Two-dimensional BC¹⁰⁺ at a bond length of 1, odd in x: bounding the electron's mean position along the axis from both sides by a moment bootstrap

An electron moves in the xz plane around two fixed nuclei on the z axis: A, of charge 6, at z = −0.5, and B, of charge 5, at z = 0.5. Its distances are a from A and b from B. E is the lowest level that is odd in x. In atomic units, without the constant Coulomb energy between A and B,
  H = −∇²/2 + V, with V = −6/a − 5/b.
Take it as known from a trial state that E ≤ −13.24614. The trial state's other means are not bounds, however. The task is to bound the electron's mean position along the axis in the exact state, without a basis set.

Use the elliptic coordinates λ = a + b and μ = a − b, and let p = λ² − μ², so that λ ≥ 1, −1 ≤ μ ≤ 1 and V = 2μ/p − 22λ/p. The lowest state is unique and has no nodes beyond those that its symmetry forces, so it is χ times a function of λ and μ, where χ = x. As ∇²χ = 0, ∇²(χf) = χΔf, where Δf = ∇²f + 2∇χ·∇f/χ. Then
  |∇λ|² = 4(λ² − 1)/p, |∇μ|² = 4(1 − μ²)/p, ∇λ·∇μ = 0, Δλ = 12λ/p, Δμ = −12μ/p.
The quantity to bound is the mean of O = λμ/2. In the trial state, which comes from a large variational calculation, this mean is about −0.27 (computed).

Let ψ be the lowest state, ⟨X⟩ the mean of X with weight |ψ|², and g = ∇ ln(ψ/χ). For any function f, ⟨f(H − E)⟩ = 0, which after integrating by parts reads
  ⟨f|g|²/2 + f(V − E) − Δf/4⟩ = 0.
For any vector field Y, integrating by parts gives
  ⟨Y·g + div Y/2⟩ = 0,
where div includes the weight |χ|², so that div(h∇v) = ∇h·∇v + hΔv. Here Y and ∇f must stay bounded near the charges, have no jumps, and grow at most like a power, so that no boundary term is left. The bootstrap keeps a few of these identities, forgets that they come from a wave function, and allows any probability distribution of the configuration and of g that satisfies them. The bound is the most extreme mean of any allowed distribution. An identity that this distribution already satisfies can't improve it alone. One that it violates may not either, if other distributions tie with it. To prove a bound, add the identities with multipliers, so that f and Y become sums. Completing the square in g gives
  ⟨f(V − E) − Δf/4 + div Y/2 − |Y|²/(2f)⟩ ≤ 0, provided that f ≥ 0.
As f ≥ 0, this stays true with E raised to −13.24614. Call the function in these brackets U. Then if O + U ≥ C everywhere, ⟨O⟩ ≥ C, and if O − U ≤ C everywhere, ⟨O⟩ ≤ C. “Proved” means that this was verified rigorously for all configurations by Bernstein subdivision. Proved bounds are rounded outwards. Limits are for ε → 0⁺, and a vanishing probability can still add to a mean that is large there. The distributions are rounded, so they meet even the kept identities only to within about 3% of their terms.

Each round scans a list of 26 simple identities (27 for the upper bound) for single additions, taking each f with its matching Y. It also looks for groups, by adding all the identities up to some degree and, if they gain, dropping the least useful in turn. It sets aside additions that gain too little, are numerically doubtful, or would bring more than 6 new identities or 14 in all. Of the rest it keeps the one with the largest estimate of ln(old gap/new gap)/(n + 1), even if another has a better bound. Here n is the number of identities added, and the gap is to the trial state's mean of O. Any other additions shown are picked afterwards, and only if their bounds are worse and don't nearly tie. The tests on the distributions also come afterwards, and play no part in the choice.

First the lower bound. Start with (1) and (2):
  (1) f = 1: ⟨|g|²⟩/2 + 2⟨μ/p⟩ − 22⟨λ/p⟩ − E = 0.
  (2) Y = ∇λ: ⟨∇λ·g⟩ + 6⟨λ/p⟩ = 0.
No bound is found with these alone, so the search first adds (3):
  (3) f = λ: ⟨λ|g|²⟩/2 − 3⟨λ/p⟩ − 22⟨λ²/p⟩ + 2⟨λμ/p⟩ − E⟨λ⟩ = 0.
With f = 0.04λ − 0.039 and Y = 0.04∇λ, ⟨O⟩ ≥ −1.12 is proved.

Round 1. Some of the candidate identities:
  (4) f = μ: ⟨μ|g|²⟩/2 + 3⟨μ/p⟩ − 22⟨λμ/p⟩ + 2⟨μ²/p⟩ − E⟨μ⟩ = 0.
  (5) Y = μ∇λ: ⟨μ∇λ·g⟩ + 6⟨λμ/p⟩ = 0.
  (6) Y = μ∇μ: ⟨μ∇μ·g⟩ + 2⟨1/p⟩ − 8⟨μ²/p⟩ = 0.
  (7) Y = λ∇λ: ⟨λ∇λ·g⟩ + 8⟨λ²/p⟩ − 2⟨1/p⟩ = 0.
  (8) Y = λ∇μ: ⟨λ∇μ·g⟩ − 6⟨λμ/p⟩ = 0.
  (9) Y = ∇μ: ⟨∇μ·g⟩ − 6⟨μ/p⟩ = 0.
  (10) Y = λμ∇μ: ⟨λμ∇μ·g⟩ + 2⟨λ/p⟩ − 8⟨λμ²/p⟩ = 0.
Adding identities to those kept so far would give (computed):
  (4), (5), (6), (7) and (8): ⟨O⟩ ≥ −0.38
  (9): ⟨O⟩ ≥ −1.05
  (10): ⟨O⟩ ≥ −0.71
  (8): ⟨O⟩ ≥ −1.00
Keep (4), (5), (6), (7) and (8). Leaving one of them out would give, for example (computed):
  (4), (5), (6) and (8) alone: ⟨O⟩ ≥ −0.46
  (4), (5), (6) and (7) alone: ⟨O⟩ ≥ −0.63
With f = 0.091 + 0.1255λ − 0.216μ and Y = (0.298 + 0.27λ − 0.41μ)∇λ + (0.23λ − 0.5μ)∇μ, ⟨O⟩ ≥ −0.384 is proved.
The allowed distribution with the smallest ⟨O⟩ is about this one (computed), which no wave function has:
  probability 0.7 at λ = 1.39, μ = −0.75 (0.32 from A), with g = −2.29∇λ − 1.63∇μ
  probability 0.19 at λ = 1.2, μ = 0.05 (0.58 from B), with g = −2.61∇λ − 1.09∇μ
  probability 0.11 at λ = 1.33, μ = 0.66 (0.34 from B), with g = −3.35∇λ + 0.21∇μ
  probability 0.13ε at λ = 1/ε + 1, μ = −1 (far away, on the axis, on the side of A), with g = −2.15∇λ − 1.83∇μ

Round 2. Some of the candidate identities, tested on this distribution with E = −13.24614:
  (11) Y = μ²∇λ: ⟨μ²∇λ·g⟩ + 6⟨λμ²/p⟩ = 0.
    Here the left side is −2.83 + 2.69 ≈ −0.14.
  (10) as above.
    Here the left side is 1.52 + 1.96 − 3.58 ≈ −0.10.
  (9) as above.
    Here the left side is −1.99 + 1.93 ≈ −0.06.
  (12) Y = λμ∇λ: ⟨λμ∇λ·g⟩ + 8⟨λ²μ/p⟩ − 2⟨μ/p⟩ = 0.
    Here the left side is 4.88 − 5.08 + 0.64 ≈ 0.44.
  (13) f = λ³: ⟨λ³|g|²⟩/2 + 6⟨λ/p⟩ − 15⟨λ³/p⟩ − 22⟨λ⁴/p⟩ + 2⟨λ³μ/p⟩ − E⟨λ³⟩ = 0.
    Here the left side tends to +∞.
  (14) Y = λ³∇λ: ⟨λ³∇λ·g⟩ + 12⟨λ⁴/p⟩ − 6⟨λ²/p⟩ = 0.
    Here the left side tends to −∞.
Adding identities to those kept so far would give (computed):
  (11): ⟨O⟩ ≥ −0.377
  (10): no gain (meaning under about 1% of what is left to gain)
  (9): ⟨O⟩ ≥ −0.369
  (12): ⟨O⟩ ≥ −0.371
  (13) and (14): ⟨O⟩ ≥ −0.339
Keep (13) and (14). With f = 0.1715 + 0.099λ − 0.246μ + 0.0004λ³ and Y = (0.4158 + 0.26λ − 0.47μ − 0.001λ³)∇λ + (0.25λ − 0.6μ)∇μ, ⟨O⟩ ≥ −0.342 is proved.
One more round was tried, but did not end in a better proved bound.

Now the upper bound. Start with (1) and (2).
No bound is found with these alone, so the search first adds (3).
With f = 0.04λ − 0.034 and Y = 0.06∇λ, ⟨O⟩ ≤ 1.06 is proved.
The allowed distribution with the largest ⟨O⟩ is about this one (computed), which no wave function has:
  probability 0.52 at λ = 2.9, μ = 1 (on the axis, 0.95 from B), with g = −0.732∇λ
  probability 0.48 at λ = 1.18, μ = 1 (on the axis, 0.090 from B), with g = −4.55∇λ

Round 1. Some of the candidate identities, tested on this distribution with E = −13.24614:
  (9) as above.
    Here the left side is 0 − 7.76 ≈ −7.76.
  (10) as above.
    Here the left side is 0 + 3.3 − 13.2 ≈ −9.9.
  (6) as above.
    Here the left side is 0 + 2.6 − 10.3 ≈ −7.7.
Adding identities to those kept so far would give (computed):
  (9): ⟨O⟩ ≤ 1.00
  (10): ⟨O⟩ ≤ 0.49
  (6): ⟨O⟩ ≤ 0.38
Keep (6). With f = 0.3 + 0.04λ and Y = 0.8∇λ − 0.7μ∇μ, ⟨O⟩ ≤ 0.4 is proved.
The allowed distribution with the largest ⟨O⟩ is about this one (computed), which no wave function has:
  probability 0.81 at λ = 1.62, μ = 0.69 (0.47 from B), with g = −2.19∇λ + 1.32∇μ
  probability 0.19 at λ = 1.05, μ = −0.72 (0.17 from A), with g = −2.34∇λ − 1.47∇μ
  probability 0.02ε at λ = 1/ε + 1, μ = 1 (far away, on the axis, on the side of B), with g = 0

Round 2. Some of the candidate identities, tested on this distribution with E = −13.24614:
  (10) as above.
    Here the left side is 1.86 + 1.90 − 3.74 ≈ 0.02.
  (4) as above.
    Here the left side is 3.78 + 0.08 − 3.86 + 0.70 + 5.59 ≈ 6.29.
  (7) as above.
    Here the left side is −9.0 + 10.8 − 1.4 ≈ 0.4.
  (8) as above.
    Here the left side is 0.72 − 1.05 ≈ −0.33.
  (9) as above.
    Here the left side is 0.122 − 0.156 ≈ −0.034.
  (15) f = λμ: ⟨λμ|g|²⟩/2 + 2⟨λμ²/p⟩ − 22⟨λ²μ/p⟩ − E⟨λμ⟩ = 0.
    Here the left side is 6.5 + 0.9 − 9.3 + 10.4 ≈ 8.5.
  (12) as above.
    Here the left side is −5.76 + 3.40 − 0.05 ≈ −2.41.
Adding identities to those kept so far would give (computed):
  (10): no gain
  (4) and (7): ⟨O⟩ ≤ 0.11
  (8): no gain
  (9): no gain
  (12) and (15): ⟨O⟩ ≤ 0.20
Keep (4) and (7). Leaving one of them out would give, for example (computed):
  (4) alone: ⟨O⟩ ≤ 0.20
  (7) alone: ⟨O⟩ ≤ 0.37
With f = 0.18 + 0.153λ + 0.05μ and Y = (0.5 + 0.34λ)∇λ − 0.7μ∇μ, ⟨O⟩ ≤ 0.13 is proved.
The allowed distribution with the largest ⟨O⟩ is about this one (computed), which no wave function has:
  probability 0.503 at λ = 1.31, μ = 0.67 (0.32 from B), with g = −2.28∇λ + 1.13∇μ
  probability 0.45 at λ = 1.36, μ = −0.69 (0.34 from A), with g = −2.72∇λ − 1.37∇μ
  probability 0.047 at λ = 2.5, μ = 1 (on the axis, 0.75 from B), with g = −2.2∇λ + 1.14∇μ
  probability 0.096ε at λ = 1/ε + 1, μ = 1 (far away, on the axis, on the side of B), with g = −2.22∇λ

Round 3. Some of the candidate identities, tested on this distribution with E = −13.24614:
  (8) as above.
    Here the left side is 0.016 − 0.380 ≈ −0.364.
  (16) Y = λμ²∇λ: ⟨λμ²∇λ·g⟩ + 8⟨λ²μ²/p⟩ − 2⟨μ²/p⟩ = 0.
    Here the left side is −5.37 + 5.20 − 0.69 ≈ −0.86.
  (17) Y = μ²∇μ: ⟨μ²∇μ·g⟩ + 4⟨μ/p⟩ − 10⟨μ³/p⟩ = 0.
    Here the left side is −0.004 + 0.195 − 0.207 ≈ −0.016.
  (18) f = λμ²: ⟨λμ²|g|²⟩/2 − 2⟨λ/p⟩ + 5⟨λμ²/p⟩ − 22⟨λ²μ²/p⟩ + 2⟨λμ³/p⟩ − E⟨λμ²⟩ = 0.
    Here the left side is 7.2 − 2.0 + 2.3 − 14.3 + 0.06 + 10.6 ≈ 3.9.
  (9) as above.
    Here the left side is 0.048 − 0.293 ≈ −0.245.
  (5) as above.
    Here the left side is −0.061 + 0.380 ≈ 0.319.
Adding identities to those kept so far would give (computed):
  (8): no gain
  (17): no gain
  (9): no gain
  (16) and (18): ⟨O⟩ ≤ −0.03
  (5): ⟨O⟩ ≤ 0.10
Keep (16) and (18). Leaving one of them out would give, for example (computed):
  (16) alone: ⟨O⟩ ≤ 0.08
  (18) alone: ⟨O⟩ ≤ 0.05
With f = 0.25 + 0.082λ + 0.06μ + 0.09λμ² and Y = (0.61 + 0.2λ + 0.17λμ²)∇λ − 0.61μ∇μ, ⟨O⟩ ≤ −0.02 is proved.
The allowed distribution with the largest ⟨O⟩ is about this one (computed), which no wave function has:
  probability 0.477 at λ = 1.29, μ = 0.5 (0.40 from B), with g = −2.22∇λ + 0.735∇μ
  probability 0.34 at λ = 1.35, μ = −0.64 (0.36 from A), with g = −2.62∇λ − 1.05∇μ
  probability 0.1 at λ = 1.48, μ = −1 (on the axis, 0.24 from A), with g = −2.6∇λ − 1.37∇μ
  probability 0.083 at λ = 1.62, μ = 0.21 (0.71 from B), with g = −2.35∇λ + 0.32∇μ
  probability 0.11ε at λ = 1/ε + 1, μ = 0.42 (far away, on the side of B), with g = −2.35∇λ

Round 4. Some of the candidate identities, tested on this distribution with E = −13.24614:
  (9) as above.
    Here the left side is 0.186 + 0.376 ≈ 0.562.
  (5) as above.
    Here the left side is 1.27 − 0.62 ≈ 0.65.
  (19) f = λ²: ⟨λ²|g|²⟩/2 + 2⟨1/p⟩ − 8⟨λ²/p⟩ − 22⟨λ³/p⟩ + 2⟨λ²μ/p⟩ − E⟨λ²⟩ = 0.
    Here the left side tends to +∞.
  (17) as above.
    Here the left side is −0.06 − 0.25 + 1.05 ≈ 0.74.
  (8) as above.
    Here the left side is 0.218 + 0.622 ≈ 0.840.
  (15) as above.
    Here the left side is −2.31 + 0.74 + 3.66 − 0.79 ≈ 1.30.
  (12) as above.
    Here the left side is 1.45 − 1.33 + 0.13 ≈ 0.25.
Adding identities to those kept so far would give (computed):
  (5), (9), (17) and (19): ⟨O⟩ ≤ −0.157
  (9): ⟨O⟩ ≤ −0.045
  (8): ⟨O⟩ ≤ −0.045
  (12) and (15): ⟨O⟩ ≤ −0.069
Keep (5), (9), (17) and (19). Leaving one of them out would give, for example (computed):
  (5), (9) and (19) alone: ⟨O⟩ ≤ −0.079
  (5), (9) and (17) alone: ⟨O⟩ ≤ −0.087
With f = 0.6055 − 0.072λ + 0.356μ + 0.009λ² + 0.066λμ² and Y = (1.205 − 0.04λ + 0.67μ + 0.16λμ²)∇λ + (0.2 − 0.775μ − 0.5μ²)∇μ, ⟨O⟩ ≤ −0.154 is proved.

Together, −0.342 ≤ ⟨O⟩ ≤ −0.154.